Ising model on the square-octagon lattice, with J₁, J₂, J₃, J₅, J₆ and h

The infinite square-octagon lattice consists of the integer points (x, y) with exactly one coordinate divisible by 3, with metric R² = x² + y². Each site has a spin σ = ±1, and H = Σ J σᵢσⱼ − Σ h σᵢ, counting each pair once, with couplings labelled by symmetry class.

class | R² | example | pairs per site
1 | 1 | (1,0) to (2,0) | 1/2
2 | 2 | (1,0) to (0,1) | 1
3 | 4 | (−1,0) to (1,0) | 1/2
5 | 8 | (2,0) to (0,2) | 1
6 | 9 | (−2,0) to (1,0) | 1

Bound the ground-state energy per site, E₀, for (J₁, J₂, J₃, J₅, J₆, h) = (4, −1, 1, 1, 1, 1), (12, −6, 10, 6, 4, 1) and (6, −1, −2, 1, −1, 5).

With spatial averages M = ⟨σ⟩ and C = ⟨σᵢσⱼ⟩, the energy per site is E = (1/2)J₁C₁ + J₂C₂ + (1/2)J₃C₃ + J₅C₅ + J₆C₆ − hM. An inequality that holds in every state of a small cluster can be averaged over all the cluster's symmetry images. That makes it a linear constraint on these moments in any configuration, periodic or not. Below, a, b, c, … are the values on a cluster's sites, in order, and brackets give the classes of their pairs. Each step adds a constraint that the last optimum violates, and minimizes E again. The steps were picked from a wider search, with the final certificate known.

For (4, −1, 1, 1, 1, 1), E = −M + 2C₁ − C₂ + (1/2)C₃ + C₅ + C₆. Term by term, E ≥ −13/2 at the moments (M, C₁, C₂, C₃, C₅, C₆) = (1, −1, 1, −1, −1, −1).
On the pair a (1,0), b (2,0) [in class 1], L₁ = ⟨(1−a)(1−b)⟩ = 1 − 2M + C₁ ≥ 0. It was −2 at the last optimum; now linear programming gives E ≥ −11/2 at (0, −1, 1, −1, −1, −1).
On the straight row a (−1,0), b (1,0), c (2,0) [bc in class 1; ab in 3; ac in 6], ⟨(a+b+c)²⟩ = 3 + 2C₁ + 2C₃ + 2C₆ ≥ 1, as the sum is odd, so L₂ = 1 + C₁ + C₃ + C₆ ≥ 0. It was −2; now E ≥ −9/2 at (0, −1, 1, 1, −1, −1).
On a (1,0), b (0,1), c (0,2), d (2,0) [bc, da in 1; ab in 2; cd in 5], one of a = b, b ≠ c, c ≠ d, d ≠ a must fail. Their failure rates obey (1 − C₂)/2 + 2(1 + C₁)/2 + (1 + C₅)/2 ≥ 1, or L₃ = 2 + 2C₁ − C₂ + C₅ ≥ 0. It was −2; now E ≥ −7/2 at (1/2, 0, 1, 0, −1, −1).
On (−2,0), (1,0) [in class 6], L₄ = ⟨(1−a)(1−b)⟩ = 1 − 2M + C₆ ≥ 0. It was −1; now E ≥ −3 at (1/2, 0, 1, −1, −1, 0).
On (2,0), (0,2) [in class 5], L₅ = ⟨(1−a)(1−b)⟩ = 1 − 2M + C₅ ≥ 0. It was −1, but (0, 0, 1, 0, −1, −1) still reaches −3.
On (−1,0), (1,0), (0,1) [ac, bc in 2; ab in 3], (a+b−c)² ≥ 1 gives L₆ = 1 − 2C₂ + C₃ ≥ 0. It was −1; now E ≥ −29/10 at (0, −1/5, 3/5, 1/5, −1, −1).
On a (1,0), b (0,1), c (0,−2), d (−2,0) [ab in 2; cd in 5; bc, da in 6], one of a = b, b ≠ c, c ≠ d, d ≠ a must fail. Their failure rates obey (1 − C₂)/2 + 2(1 + C₆)/2 + (1 + C₅)/2 ≥ 1, or L₇ = 2 − C₂ + C₅ + 2C₆ ≥ 0. It was −8/5; now E ≥ −11/4 at (1/4, −1/2, 1/2, 0, −1/2, −1/2).
On a (−1,0), b (1,0), c (2,0), d (0,1), e (0,2) [bc, de in 1; ad, bd in 2; ab in 3; ae, be, cd in a further class 4, with R² = 5; ce in 5; ac in 6], ⟨(a+b+2c−d+e−1)²⟩ = 9 − 8M + 2C₁ − 4C₂ + 2C₃ + 4C₅ + 4C₆ ≥ 1, so L₈ = 4 − 4M + C₁ − 2C₂ + C₃ + 2C₅ + 2C₆ ≥ 0. It was −1/2; now E ≥ −27/10 at (1/5, −3/5, 3/5, 1/5, −1/5, −3/5).
The certificate is E + 27/10 = (3/10)L₁ + (2/5)L₂ + (3/5)L₃ + (1/5)L₇ + (1/10)L₈, in which no term is negative. From above, a search of periodic cells suggests σ = −1 only at (1,−3), (0,−1), (−1,0), (1,0), (5,0), (0,1), (3,1), (0,5), with periods (6,−3), (3,6) (20-site cell). Per cell 8 of 10, 8 of 20, 4 of 10, 16 of 20 and 16 of 20 pairs are antiparallel, and the moments are (1/5, −3/5, 1/5, 1/5, −3/5, −3/5), so E₀ = −27/10.
Relative to the ordering energy (a uniformly random configuration’s energy minus this one’s), 27/10, the gap went 141%, 104%, 67%, 30%, 11%, 11%, 7.4%, 1.9%, 0, and dropping one constraint reopens it to 30% (L₂), 33% (L₃), 1.9% (L₇) or 1.9% (L₈). Dropping just L₁ costs nothing. The simpler choice of σ = −1 only where 3x + y ≡ 0, 1, 5 mod 6 (8-site cell) has moments (0, −1, −1, 1, −1, −1), so the certificate's nonzero term is L₈ = 2, and it lies (1/10)·2 = 1/5 above the lower bound.

For (12, −6, 10, 6, 4, 1), E = −M + 6C₁ − 6C₂ + 5C₃ + 6C₅ + 4C₆. With L₁ to L₈, E ≥ −13 at (0, −1/3, 1/3, −1/3, −1, −1/3).
On (1,0), (2,0), (0,2) [ab in 1; ac in 4; bc in 5], (a+b+c)² ≥ 1 gives 1 + C₁ + C₅ + C₄ ≥ 0. On a (0,−1), b (−1,0), c (1,0), d (2,0), e (0,1) [cd in 1; ab, ac, be, ce in 2; ae, bc in 3; ad, de in 4; bd in 6], ⟨(b+c+d−a−e)²⟩ = 5 + 2C₁ − 8C₂ + 4C₃ + 2C₆ − 4C₄ ≥ 1, so 2 + C₁ − 4C₂ + 2C₃ + C₆ − 2C₄ ≥ 0. Adding these two with weights 2 and 1 cancels C₄ and leaves L₉ = 4 + 3C₁ − 4C₂ + 2C₃ + 2C₅ + C₆ ≥ 0. It was −4/3; now E ≥ −79/7 at (0, 1/7, 1/7, −5/7, −1, −3/7).
On a (1,0), b (2,0), c (0,2), d (−2,0) [ab in 1; bc, cd in 5; da in 6], one of a = b, b ≠ c, c ≠ d, d ≠ a must fail. Their failure rates obey (1 − C₁)/2 + 2(1 + C₅)/2 + (1 + C₆)/2 ≥ 1, or L₁₀ = 2 − C₁ + 2C₅ + C₆ ≥ 0. It was −4/7; now E ≥ −11 at (0, −1/2, 0, 0, −1, −1/2).
The certificate is E + 11 = 2L₂ + (1/2)L₅ + (3/2)L₉ + (1/2)L₁₀ + (3/2)(1 + C₅). Take σ = −1 only where 3x + y ≡ 0, 1, 2, 3, 5, 10 mod 12 (16-site cell). Per cell 4 of 8, 8 of 16, 8 of 8, 16 of 16 and 8 of 16 pairs are antiparallel, and the moments are (0, 0, 0, −1, −1, 0), so E₀ = −11.
Relative to the ordering energy, 11, the gap went 18%, 2.6%, 0, and dropping one constraint reopens it to 36% (L₂), 2.3% (L₅), 18% (L₉) or 2.6% (L₁₀). The simpler choice of σ = −1 only at (2,0), (0,1), (1,3), (0,5), with periods (3,3), (−3,6) (12-site cell) has moments (1/3, −1/3, 0, −1/3, −1/3, −1/3), so the certificate's nonzero terms are L₉ = 4/3, L₁₀ = 4/3 and 1 + C₅ = 2/3, and it lies (3/2)·(4/3) + (1/2)·(4/3) + (3/2)·(2/3) = 11/3 above the lower bound.

For (6, −1, −2, 1, −1, 5), E = −5M + 3C₁ − C₂ − C₃ + C₅ − C₆. With L₁ to L₁₀, E ≥ −6 at (1/3, −1/3, 1, 1, −1/3, 1).
On the sites of L₂, (b+c−a)² ≥ 1 gives L₁₁ = 1 + C₁ − C₃ − C₆ ≥ 0. It was −4/3; now E ≥ −14/3 at (1/3, −1/3, 1, 1, −1/3, −1/3).
On (−2,0), (1,0), (0,1) [bc in 2; ac in 4; ab in 6], (a+b−c)² ≥ 1 gives 1 − C₂ + C₆ − C₄ ≥ 0. On (1,0), (0,1), (3,1) [ab in 2; ac in 4; bc in a further class 6′, with R² = 9], (a−b+c)² ≥ 1 gives 1 − C₂ + C₄ − C₆′ ≥ 0. On a (1,0), b (2,0), c (0,2), d (3,2) [ab in 1; ac, bd in 4; ad, bc in 5; cd in 6′], ⟨(a+b+c+d−1)²⟩ = 5 − 8M + 2C₁ + 4C₅ + 4C₄ + 2C₆′ ≥ 1, so 2 − 4M + C₁ + 2C₅ + 2C₄ + C₆′ ≥ 0. Adding these three with weights 3, 1 and 1 cancels C₄ and C₆′ and leaves L₁₂ = 6 − 4M + C₁ − 4C₂ + 2C₅ + 3C₆ ≥ 0. It was −4/3; now E ≥ −59/13 at (4/13, −5/13, 11/13, 9/13, −5/13, −1/13).
On a (−2,0), b (1,0), c (0,1), d (0,2) [cd in 1; bc in 2; ac, bd in 4; ad in 5; ab in 6], ⟨(a−b+c+d−1)²⟩ = 5 − 4M + 2C₁ − 2C₂ + 2C₅ − 2C₆ ≥ 1, so L₁₃ = 2 − 2M + C₁ − C₂ + C₅ − C₆ ≥ 0. It was −2/13; now E ≥ −9/2 at (1/2, 0, 1, 1, 0, 0).
The certificate is E + 9/2 = (3/2)L₁ + (1/2)L₅ + (1/8)L₆ + (9/8)L₁₁ + (1/8)L₁₂ + (1/4)L₁₃. Take σ = −1 only at (0,−1), (−1,0), (1,0), (0,1), with periods (6,0), (0,6) (16-site cell). Per cell 4 of 8, 0 of 16, 0 of 8, 8 of 16 and 8 of 16 pairs are antiparallel, which matches the optimum, so E₀ = −9/2.
Relative to the ordering energy, 9/2, the gap went 33%, 3.7%, 0.85%, 0, and dropping one constraint reopens it to 33% (L₁), 3.7% (L₅), 11% (L₁₁), 3.7% (L₁₂) or 0.85% (L₁₃). Dropping just L₆ costs nothing. As M = 1/2 − (1/2)L₁ − (3/2)L₅ − (7/8)L₆ − (7/8)L₁₁ + (1/8)L₁₂ + (5/4)L₁₃, any configuration within ε of E₀ has 1/2 − 7ε ≤ M ≤ 1/2 + 5ε.

The searches whose results were kept took 0.5 s.